An exciton in an anisotropic sheet

The reduced masses along x and y are 1 and 5. In effective atomic units H = ½p_x² + 0.1p_y² − 1/r. Enclose E, the lowest level with even parity under x → −x and odd parity under y → −y, in the 2D continuum.

Bounds are rounded outwards (lower ones down, upper ones up), and each ε up to which W ≥ 0 is proved is rounded down. Gaps and percentages come from the printed numbers.

Lowering every inverse mass to 0.2 leaves a Coulomb level with n = 3/2, so E ≥ −1/(2·0.2·1.5²) ≥ −1.1112. From above, the trial function r e^(−λr) with n, abs(m) = 3/2, 1 has ⟨H⟩ = 0.2λ² − (2/3)λ, and λ = 1.7 gives E ≤ −0.5553.

To prove E ≥ ε, show that H − ε has no negative eigenvalue. For a share t of the kinetic energy, write H − ε = [t(p² + λ²)/2 − 1/r] + W. The bracket is diagonal in the Sturmians, which are Coulomb functions with the common exponent λ and ⟨1/r⟩ = 1. Its entries are tλn − 1, with n = radial nodes + |m| + ½, so only the first few are negative. W is a sum of squares ‖Xψ‖². Projecting each Xψ on a few Sturmians can only lower it, and leaves a finite matrix (Bazley–Fox).

Take t = 0.2, λ = 2.65 and ε = −0.7023, so that W = 0.4p_x² + 0.00005. Drop the last term, which is positive. Let c₁ to c₁₂ be ψ's coefficients on (n, abs(m)) = (3/2, 1), (5/2, 1), (7/2, 1), (7/2, 3), (9/2, 1), (9/2, 3), (11/2, 1), (11/2, 3), (11/2, 5), (13/2, 1), (13/2, 3), (13/2, 5). The bracket is nonnegative on all others, and on these it gives
  −0.205c₁² + 0.325c₂² + 0.855c₃² + 0.855c₄² + 1.385c₅² + 1.385c₆² + 1.915c₇² + 1.915c₈² + 1.915c₉² + 2.445c₁₀² + 2.445c₁₁² + 2.445c₁₂².
Projected on n ≤ 11/2, the term in p_x² adds
  0.3918(c₁ + (65√3/207)c₂ − (7√6/207)c₃ − 1.497c₄ − (√10/23)c₅ − (2√70/23)c₆ − 0.2058c₇ − 0.4446c₈ − (5√21/207)c₁₀ − (√210/69)c₁₁)²
  + 0.4993(c₂ + (11√2/26)c₃ + 0.1545c₄ − (3√30/65)c₅ − (6√210/65)c₆ − (11√5/65)c₇ − 0.8175c₈ − (√7/13)c₁₀ − (3√70/65)c₁₁)²
  + 0.5606(c₃ + (√15/15)c₄ + (7√15/55)c₅ + (√105/55)c₆ − (√10/5)c₇ − (2√105/15)c₈ − (√14/11)c₁₀ − (6√35/55)c₁₁)²
  + 0.9069(c₄ + (9√7/77)c₆ − (√7/14)c₈ − (3√35/14)c₉ − (3√21/154)c₁₁ − 0.3822c₁₂)²
  + 0.5059(c₅ + (√7/7)c₆ − (√210/21)c₁₀ − (2√21/7)c₁₁)²
  + 0.8673(c₆ − (√3/6)c₁₁ − (√55/6)c₁₂)².
The sum has the diagonal 0.187, 0.940, 1.60, 2.69, 2.07, 3.53, 2.23, 3.40, 3.37, 2.78, 3.72, 3.90. Eliminating c₁₂ down to c₁ gives the pivots 3.90, 3.69, 2.67, 3.32, 3.24, 2.08, 3.05, 1.81, 2.21, 1.22, 0.644, 0.0034. With no negative pivots, E ≥ −0.7023.

Now every square is projected on n ≤ N + 1 and abs(m) ≤ max abs(m) + 1. The upper bound is Rayleigh–Ritz's on n ≤ N, with its own λ, and both are checked in interval arithmetic.
N | max abs(m) | functions | λ | t | lower | upper | gap/binding | seconds, given λ
3/2 | 1 | 1 | 2.8 | 0.195 | −0.768 | −0.55 | 0.32 | 0.04
5/2 | 2 | 2 | 2.7 | 0.19 | −0.764 | −0.55 | 0.31 | 0.05
7/2 | 3 | 4 | 3 | 0.15 | −0.704 | −0.661 | 0.063 | 0.04
11/2 | 5 | 9 | 4 | 0.086 | −0.6882 | −0.6797 | 0.012 | 0.04
15/2 | 7 | 16 | 4 | 0.085 | −0.6847 | −0.68259 | 0.0031 | 0.04
21/2 | 10 | 30 | 4 | 0.085 | −0.68389 | −0.68339 | 7.3e-4 | 0.05
29/2 | 11 | 54 | 5 | 0.054 | −0.683631 | −0.683561 | 1.0e-4 | 0.06
41/2 | 13 | 98 | 6 | 0.037 | −0.6835921 | −0.6835838 | 1.2e-5 | 0.07
57/2 | 16 | 168 | 8 | 0.021 | −0.68358719 | −0.68358600 | 1.7e-6 | 0.1
81/2 | 20 | 310 | 10 | 0.013 | −0.68358641 | −0.68358628 | 1.9e-7 | 0.2
The binding energy obeys 0.68358628 ≤ −E ≤ 0.68358641, and relative gaps use its lower end. The earlier lower bounds fall short of the best upper one by 63% (heaviest mass) and 2.7% (the worked projection).

At N = 41/2 and ε = −0.6835921, W = 0.4815p_x² + 0.0815p_y² + 0.0175921. Without the term in p_x², the bound is −1.57; without p_y², the bound is −1.9.

Keeping only the lowest angular momenta, at N = 41/2 and the same λ, with t searched afresh:
max abs(m) | its weight in ψ at N = 81/2 (uncertified) | lower | upper
1 | 0.9051 | −0.82 | −0.55
3 | 0.0859 | −0.700 | −0.665
5 | 0.0081 | −0.6854 | −0.6812
7 | 8.0e-4 | −0.68381 | −0.68330
9 | 8.1e-5 | −0.683618 | −0.683550

At N = 41/2 and λ = 6, a small t leaves more Sturmians with tλn < 1, and a large t makes W ≥ 0 fail sooner:
t | 1/(tλ) | W ≥ 0 is proved up to ε = | lower
0.004 | 41.7 | −0.0720 | none found
0.009 | 18.5 | −0.1620 | none found
0.02 | 8.33 | −0.3600 | −0.6835928
0.037 | 4.50 | −0.6660 | −0.6835921
0.073 | 2.28 | −1.3140 | −1.315

The best Ritz function's moments (uncertified), with the first trial's in brackets, are ⟨1/r⟩ ≈ 1.37 (1.13), ⟨x²⟩ ≈ 0.674 (0.433), ⟨y²⟩ ≈ 0.624 (1.30), ⟨p_x²⟩ ≈ 0.486 (0.723) and ⟨p_y²⟩ ≈ 4.41 (2.17).

Other levels, bounded the same way:
sector | level | lower | upper | level − E ≥ | ≤
even in x, even in y | 1 | −4.2011 | −4.1981 | −3.5176 | −3.5145
odd in x, even in y | 1 | −0.30861 | −0.30859 | 0.37497 | 0.37500
odd in x, odd in y | 1 | −0.15855 | −0.15854 | 0.52503 | 0.52505

Varying the mass along y:
mass along y | binding at least | at most
1.5 | 0.29966 | 0.29967
3.5 | 0.54082 | 0.54085
5 | 0.68358 | 0.68359
7 | 0.84595 | 0.84596